Ternary alloy on the body-centred tetragonal lattice: how to share the energy among clusters

The infinite body-centred tetragonal lattice consists of the integer points (x, y, z) with all three coordinates even or all odd, with metric R² = x² + y² + 3z². Each site holds an atom X, Y or Z. An X or Y has the energy −μ, and a pair of them has V, labelled by its symmetry class and species. Z has no energy.

class | R² | example | pairs per site
1 | 4 | (0,0,0) to (2,0,0) | 2
2 | 5 | (0,0,0) to (1,1,1) | 4

Bound the ground-state energy per site, E₀, for (V₁_XX, V₁_YY, V₁_XY, V₂_XX, V₂_YY, V₂_XY, μ_X, μ_Y) = (4, 2, 2, 2, 3, −1, 9, 2), (8, 7, −5, 7, 1, 7, 16, 19) and (3, −1, 1, 2, 3, 2, 18, 13).

With θ and P the fractions of sites and of ordered pairs that hold those species, the energy per site is E = 2V₁_XX P₁_XX + 2V₁_YY P₁_YY + 4V₁_XY P₁_XY + 4V₂_XX P₂_XX + 4V₂_YY P₂_YY + 8V₂_XY P₂_XY − μ_X θ_X − μ_Y θ_Y. If a cluster's energy ε averages to E over its symmetry images, then E₀ ≥ min ε. Equal shares divide each coefficient by the number of such terms in the cluster. Optimized shares, from a linear program, move weight between terms that are congruent under the lattice's symmetries. Consistent marginals also allow differences of congruent products that are not in H, which average to zero too. Every bound is checked exactly on all states. The clusters need not be nested, and a site's letter also stands for its value.

sites | cluster | terms in θ_X, θ_Y, P₁_XX, P₁_YY, P₁_XY, P₂_XX, P₂_YY, P₂_XY | states up to symmetry
4 | a (0,0,0), b (2,0,0), c (1,−1,1), d (1,1,1) | 4, 4, 2, 2, 4, 4, 4, 8 | 21
6 | a (1,1,−1), b (0,0,0), c (2,0,0), d (0,2,0), e (2,2,0), f (1,1,1) | 6, 6, 4, 4, 8, 8, 8, 16 | 126
8 | a (1,−1,−1), b (1,1,−1), c (0,0,0), d (2,0,0), e (1,−1,1), f (1,1,1), g (0,0,2), k (2,0,2) | 8, 8, 4, 4, 8, 12, 12, 24 | 1035

The 4-site cluster can be checked by hand. The table below lists its states up to symmetry, with their sums of the terms in θ_X, θ_Y, P₁_XX, P₁_YY, P₁_XY, P₂_XX, P₂_YY, P₂_XY, and their energies.
For (4, 2, 2, 2, 3, −1, 9, 2), equal shares for (θ_X, θ_Y, P₁_XX, P₁_YY, P₁_XY, P₂_XX, P₂_YY, P₂_XY) are (−9/4, −1/2, 4, 2, 2, 2, 3, −1), which gives ε₁ ≥ −15/4.
For (8, 7, −5, 7, 1, 7, 16, 19), equal shares are (−4, −19/4, 8, 7, −5, 7, 1, 7), which gives ε₂ ≥ −55/4.
For (3, −1, 1, 2, 3, 2, 18, 13), equal shares are (−9/2, −13/4, 3, −1, 1, 2, 3, 2), which gives ε₃ ≥ −8.

abcd | sums of its terms | 4ε₁ | 4ε₂ | 4ε₃
ZZZZ | 0, 0, 0, 0, 0, 0, 0, 0 | 0 | 0 | 0
ZZZX | 1, 0, 0, 0, 0, 0, 0, 0 | −9 | −16 | −18
ZZZY | 0, 1, 0, 0, 0, 0, 0, 0 | −2 | −19 | −13
ZZXX | 2, 0, 1, 0, 0, 0, 0, 0 | −2 | 0 | −24
ZZXY | 1, 1, 0, 0, 1, 0, 0, 0 | −3 | −55 | −27
ZZYY | 0, 2, 0, 1, 0, 0, 0, 0 | 4 | −10 | −30
ZXZX | 2, 0, 0, 0, 0, 1, 0, 0 | −10 | −4 | −28
ZXZY | 1, 1, 0, 0, 0, 0, 0, 1 | −15 | −7 | −23
ZXXX | 3, 0, 1, 0, 0, 2, 0, 0 | 5 | 40 | −26
ZXXY | 2, 1, 0, 0, 1, 1, 0, 1 | −8 | −15 | −29
ZXYY | 1, 2, 0, 1, 0, 0, 0, 2 | −13 | 30 | −32
ZYZY | 0, 2, 0, 0, 0, 0, 1, 0 | 8 | −34 | −14
ZYXX | 2, 1, 1, 0, 0, 0, 0, 2 | −12 | 37 | −21
ZYXY | 1, 2, 0, 0, 1, 0, 1, 1 | 3 | −42 | −20
ZYYY | 0, 3, 0, 1, 0, 0, 2, 0 | 26 | −21 | −19
XXXX | 4, 0, 2, 0, 0, 4, 0, 0 | 28 | 112 | −16
XXXY | 3, 1, 1, 0, 1, 2, 0, 2 | 3 | 57 | −19
XXYY | 2, 2, 1, 1, 0, 0, 0, 4 | −14 | 102 | −22
XYXY | 2, 2, 0, 0, 2, 1, 1, 2 | 6 | −22 | −18
XYYY | 1, 3, 0, 1, 1, 0, 2, 2 | 17 | −1 | −17
YYYY | 0, 4, 0, 2, 0, 0, 4, 0 | 56 | −4 | −12

For (4, 2, 2, 2, 3, −1, 9, 2), take species Y where x + y + z ≡ 0 mod 4; species X for 3; otherwise species Z (4-site cell). Its moments (θ_X, θ_Y, P₁_XX, P₁_YY, P₁_XY, P₂_XX, P₂_YY, P₂_XY) are (1/4, 1/4, 0, 0, 0, 0, 0, 1/8), so E₀ ≤ −15/4. The table gives a lowest state of each cluster under equal shares, and its lower bounds. Gaps, in brackets, are relative to the ordering energy (a uniformly random configuration’s energy minus this one’s), −1/9 + 15/4 = 131/36. Consistent marginals gain nothing over optimized shares on these clusters. An entry “same” repeats the bound to its left.

sites | lowest state | equal | optimized
4 | ZXZY | −15/4 | same
6 | XZYYZX | −17/3 (53%) | −4 (6.9%)
8 | ZXYYXXZY | −91/24 (1.1%) | −15/4

So E₀ = −15/4. On 6 sites equal shares pick XZYYZX, which, averaged over the cluster's symmetries, gives ⟨aˣbʸ⟩ = 1/2 but ⟨aʸbˣ⟩ = 0 (aˣ is 1 if a holds X, and otherwise 0), although these are congruent.

For (8, 7, −5, 7, 1, 7, 16, 19), take species Y where x + y + z ≡ 0 mod 4; species X for 2; otherwise species Z (4-site cell). Its moments are (1/4, 1/4, 0, 0, 1/4, 0, 0, 0), so E₀ ≤ −55/4. Gaps, in brackets, are relative to the ordering energy, −7/9 + 55/4 = 467/36. Consistent marginals gain nothing over optimized shares on these clusters.

sites | lowest state | equal | optimized
4 | ZZXY | −55/4 | same
6 | ZXYYXZ | −65/3 (61%) | −14 (1.9%)
8 | ZZXYZZXY | −55/4 | same

So E₀ = −55/4. On 6 sites equal shares pick ZXYYXZ, which gives ⟨bˣ⟩ = 1/2 but ⟨aˣ⟩ = 0.

For (3, −1, 1, 2, 3, 2, 18, 13), take species X where x + y + z ≡ 0 mod 4; species Z for 2; otherwise species Y (4-site cell). Its moments are (1/4, 1/2, 0, 1/2, 0, 0, 0, 1/4), so E₀ ≤ −8. Gaps, in brackets, are relative to the ordering energy, −49/9 + 8 = 23/9. Consistent marginals gain nothing over optimized shares on these clusters.

sites | lowest state | equal | optimized
4 | ZXYY | −8 | same
6 | ZYYYYZ | −32/3 (104%) | −8
8 | YYZXZXYY | −26/3 (26%) | −8

So E₀ = −8. On 6 sites equal shares pick ZYYYYZ, which gives ⟨bʸ⟩ = 1 but ⟨aʸ⟩ = 0.

The linear programs for the two largest clusters took 0.05 s on 6 sites and 0.5 s on 8 sites.